The Neumann gap of a polyomino of 15 squares

· · · · A · B C
D E F G H I J ·
· K · · · · · ·
· L · · · · · ·
M N O · · · · ·

With ∂ψ/∂n = 0 on the boundary of these 15 unit squares, the continuum −∇² has λ₁ = 0. Bound λ₂. Where is its eigenfunction steepest?

Bounds are rounded outwards (lower ones down, upper ones up). Widths come from the printed bounds.

Let m be the mean of ψ on a square. Over adjacent pairs, Σ(m − m′)² ≤ ∫|∇ψ|², and the variance within the squares is at most ∫|∇ψ|²/π². Adding the variances between and within them gives 1/λ₂ ≤ 1/a + 1/π², where a is the gap of the squares' graph Laplacian.

The graph is a tree. Join every pair of squares by its path. By Cauchy–Schwarz, 15/a is at most the largest total length of the paths through one link.

link | smaller side | sizes | each side's summed distances to it | total length
FG | ABCGHIJ | 7, 8 | 17, 22 | 7×8 + 8×17 + 7×22 = 346
EF | DEKLMNO | 7, 8 | 15, 24 | 7×8 + 8×15 + 7×24 = 344
GH | ABCHIJ | 6, 9 | 11, 30 | 6×9 + 9×11 + 6×30 = 333
EK | KLMNO | 5, 10 | 9, 33 | 5×10 + 10×9 + 5×33 = 305
KL | LMNO | 4, 11 | 5, 43 | 4×11 + 11×5 + 4×43 = 271
HI | BCIJ | 4, 11 | 6, 40 | 4×11 + 11×6 + 4×40 = 270
IJ | BCJ | 3, 12 | 3, 51 | 3×12 + 12×3 + 3×51 = 225
LN | MNO | 3, 12 | 2, 54 | 3×12 + 12×2 + 3×54 = 222
BJ | BC | 2, 13 | 1, 63 | 2×13 + 13×1 + 2×63 = 165
BC | C | 1, 14 | 0, 76 | 14 + 76 = 90
MN | M | 1, 14 | 0, 67 | 14 + 67 = 81
NO | O | 1, 14 | 0, 67 | 14 + 67 = 81
AH | A | 1, 14 | 0, 49 | 14 + 49 = 63
DE | D | 1, 14 | 0, 46 | 14 + 46 = 60

So a ≥ 15/346 and λ₂ ≥ 0.0431. The Laplacian has the diagonal (1, 2, 1, 1, 3, 2, 2, 3, 2, 2, 2, 2, 1, 3, 1). With 0.0567 taken off it, the pivots are 0.943, 1.94, 0.429, 0.943, 1.88, 1.41, 1.24, 1.07, 1.01, −0.177, 1.38, 1.22, 0.943, 1.06, 0.00079. Only J's is negative, so a > 0.0567 and λ₂ ≥ 0.0563. From above, try a bilinear ψ with these corner values:

  ·   ·   ·   ·  12  11  21  21  22
 −9  −8  −5   1   9  13  19  21  22
 −9  −9  −7   2   8  14  18  20   ·
  · −14 −14   ·   ·   ·   ·   ·   ·
−20 −19 −19 −20   ·   ·   ·   ·   ·
−20 −20 −20 −20   ·   ·   ·   ·   ·

Summed from A to O, ∫|∇ψ|² = (40 + 16 + 6 + 4 + 52 + 348 + 298 + 154 + 154 + 30 + 226 + 150 + 4 + 6 + 4)/6 = 746/3, ∫ψ² = (4570 + 15136 + 16644 + 2758 + 1918 + 354 + 1048 + 4432 + 9292 + 13704 + 4468 + 9876 + 14044 + 13692 + 14044)/36 = 31495/9 and ∫ψ = 0. Without its mean, ψ gives λ₂ ≤ 0.0711. On triangles of diameter h, Crouzeix–Raviart elements with Liu's correction, and conforming linear ones, give these lower and upper bounds:

h | edges | lower | upper | width/upper | time
1 | 106 | 0.0605 | 0.0715 | 15% | 7 ms
1/2 | 392 | 0.0634 | 0.0679 | 6.6% | 10 ms
1/4 | 1504 | 0.0647 | 0.0665 | 2.7% | 30 ms
1/8 | 5888 | 0.06521 | 0.06592 | 1.1% | 0.2 s (also bounding λ₃ to λ₆)

As the last mesh also gives λ₃ ≥ 0.253, the level is simple. An accurate trial state spends these percentages of its kinetic energy in each square, uncertified (rounding makes the sum 98%):

 ·  ·  ·  ·  1  ·  1 <1
<1  8 21 20 11  9  3  ·
 · 13  ·  ·  ·  ·  ·  ·
 ·  9  ·  ·  ·  ·  ·  ·
<1  2 <1  ·  ·  ·  ·  ·

F, G and K take 54% of it, on 20% of the area.